Density-matrix conditions for a 10-site piece of the triangular lattice in the Hubbard model

The sites, with one orbital each, lie on a triangular grid:

   1   2
 3   4       5
   6   7   8   9
    10

The 15 nearest-neighbour bonds are 1–2, 3–4, 6–7–8–9, 1–3, 1–4, 2–4, 3–6, 4–6, 4–7, 5–8, 5–9, 6–10 and 7–10. The Hamiltonian is H = −Σ tᵢⱼhᵢⱼ + U Σ nᵢ↑nᵢ↓, where hᵢⱼ = Σσ (c†ᵢσ cⱼσ + h.c.) hops along a bond. The hopping tᵢⱼ is 2 on 7–10, and 1 on the other bonds, with U = 2.

We bound E₀, the lowest energy of this finite lattice model with eight electrons and any spin, by minimizing ⟨H⟩ under conditions that every two-electron density matrix obeys. The dual solutions are verified in interval arithmetic.

Bounds are rounded outwards (lower ones down, upper ones up). Gaps, gains and their percentages come from the printed numbers.

The one-electron levels are −3.718, −2.277, −1.798, −0.335, 0.682, 0.747, 1, 1.366, 1.735 and 2.598, so eight free electrons close a shell below a gap of 1.017. The best determinant found gives E₀ ≤ −12.9584 and a Lanczos vector of spin 0 over 44,100 determinants gives E₀ ≤ −13.4487, a correlation energy of 0.4903.

Averaged over spin rotations and the symmetry (5↔9), the one- and two-electron density matrices have 1883 distinct entries, which fix ⟨H⟩ and are tied by ⟨Σnᵢ⟩ = 8 and ⟨c†c(Σnᵢ − 8)⟩ = 0. Condition D asks for ⟨A†A⟩ ≥ 0 for every combination A of products cc, which gives blocks of 55 singlet and 45 triplet pairs. Alone, it lets all 28 electron pairs take the ground state of two electrons with the one-body terms divided by 7. That energy is at least −0.9475 for a singlet and −0.8564 for a triplet, so E₀ ≥ 28×(−0.9475) = −26.5300. This puts 7.29 electrons in one orbital.

Q does the same for c†c†, and G for c†c less a constant, with 100 charge and 100 spin operators. T1 and T2 ask for ⟨A†A + AA†⟩ ≥ 0 with A made of ccc or of c†cc, in which three-electron terms cancel. Here their terms lie on at most two sites or on one of the 23 connected triples. Symmetry splits the blocks further.

conditions | largest block | seconds | E₀ ≥ | gap/correlation energy
DQ | 46 | 3.7 | −14.516 | 218%
DG | 82 | 4.9 | −13.602 | 31%
DQG | 82 | 5.4 | −13.5549 | 22%
DQG + T1 | 116 | 7.5 | −13.5246 | 15%
DQG + T2 terms within a bond | 90 | 7.1 | −13.5533 | 21%
DQG + T2 terms on any two sites | 228 | 10 | −13.5287 | 16%
DQG + T1 + T2 | 357 | 27 | −13.4816 | 6.7%

The optima found violate the missing conditions by these lowest eigenvalues, for A with a unit vector of coefficients over distinct products of spin orbitals.

optimum | Q (singlet, triplet) | G (charge, spin) | T1 (spin ½, 3/2) | T2 (spin ½, 3/2)
D | −2.9, −2.9 | −4.8, −22 | −2.8, −2.7 | −18, −18
DQ | imposed | −0.15, −0.21 | −0.054, −0.022 | −0.23, −0.21
DG | −0.031, −0.00022 | imposed | −0.017, −0.0037 | −0.023, −0.0095
DQG | imposed | imposed | −0.0077, −0.0025 | −0.011, −0.0079
DQG + T1 | imposed | imposed | imposed | −0.0079, −0.0046

A most violated T2 operator at the DQG optimum has 1%, 71% and 28% of its weight on one, two and three sites. Of the 0.0733 that T1 and T2 gain together, T1 alone brings 41% and T2 within bonds 2%. Taking one block out of DQG lowers its unrounded bound by 0.236 for G's spin block, 0.050 for D's singlets, 0.047 for Q's singlets, 0.023 for G's charge block and 0.004 for D's triplets, and by under 0.001 for Q's triplets. Some of the uncertified optimal moments compare with the symmetry-averaged trial state's as follows.

moment | DQ | DQG | all five | trial state
⟨n₁⟩ | 0.747 | 0.744 | 0.746 | 0.745
⟨n₂⟩ | 0.915 | 0.940 | 0.944 | 0.948
⟨n₃⟩ | 0.931 | 0.950 | 0.957 | 0.962
⟨n₄⟩ | 0.688 | 0.664 | 0.659 | 0.655
⟨n₅⟩ | 0.709 | 0.702 | 0.694 | 0.691
⟨n₁↑n₁↓⟩ | 0.030 | 0.081 | 0.087 | 0.091
⟨n₂↑n₂↓⟩ | 0.080 | 0.135 | 0.145 | 0.150
⟨n₃↑n₃↓⟩ | 0.088 | 0.149 | 0.162 | 0.170
⟨n₄↑n₄↓⟩ | 0.018 | 0.067 | 0.078 | 0.081
⟨n₅↑n₅↓⟩ | 0.021 | 0.073 | 0.075 | 0.075
⟨h₁₂⟩ | 1.319 | 1.295 | 1.317 | 1.336
⟨h₁₃⟩ | 0.428 | 0.484 | 0.462 | 0.443
⟨h₁₄⟩ | 1.117 | 1.114 | 1.120 | 1.127
⟨h₂₄⟩ | 0.812 | 0.816 | 0.819 | 0.818
⟨h₃₄⟩ | 0.900 | 0.911 | 0.916 | 0.924
⟨S₁·S₂⟩ | −0.415 | −0.254 | −0.256 | −0.259
⟨S₁·S₃⟩ | −0.029 | −0.033 | −0.023 | −0.019
⟨S₁·S₄⟩ | −0.306 | −0.156 | −0.153 | −0.150
⟨S₂·S₄⟩ | −0.136 | −0.077 | −0.071 | −0.067
natural occupation 3 | 1.953 | 1.958 | 1.958 | 1.961
natural occupation 4 | 1.859 | 1.843 | 1.881 | 1.908
natural occupation 5 | 0.047 | 0.095 | 0.084 | 0.073
natural occupation 6 | 0.047 | 0.044 | 0.039 | 0.036

As the electron number N varies, the first three rungs give these lower bounds.

N | best determinant | trial spin | E₀ ≤ | DQ | DG | DQG | last gap/correlation energy
4 | −11.1220 | 0 | −11.2908 | −11.458 | −11.3059 | −11.3009 | 6.0%
5 | −12.556 | 1/2 | −12.742 | −13.083 | −12.798 | −12.771 | 16%
6 | −13.707 | 0 | −14.008 | −14.551 | −14.037 | −14.027 | 6.3%
7 | −13.613 | 1/2 | −13.948 | −14.804 | −14.064 | −14.042 | 28%
8 | −12.9584 | 0 | −13.4487 | −14.516 | −13.602 | −13.5549 | 22%
9 | −11.534 | 1/2 | −12.040 | −13.408 | −12.404 | −12.333 | 58%
10 | −10.067 | 1 | −10.564 | −11.932 | −10.977 | −10.862 | 60%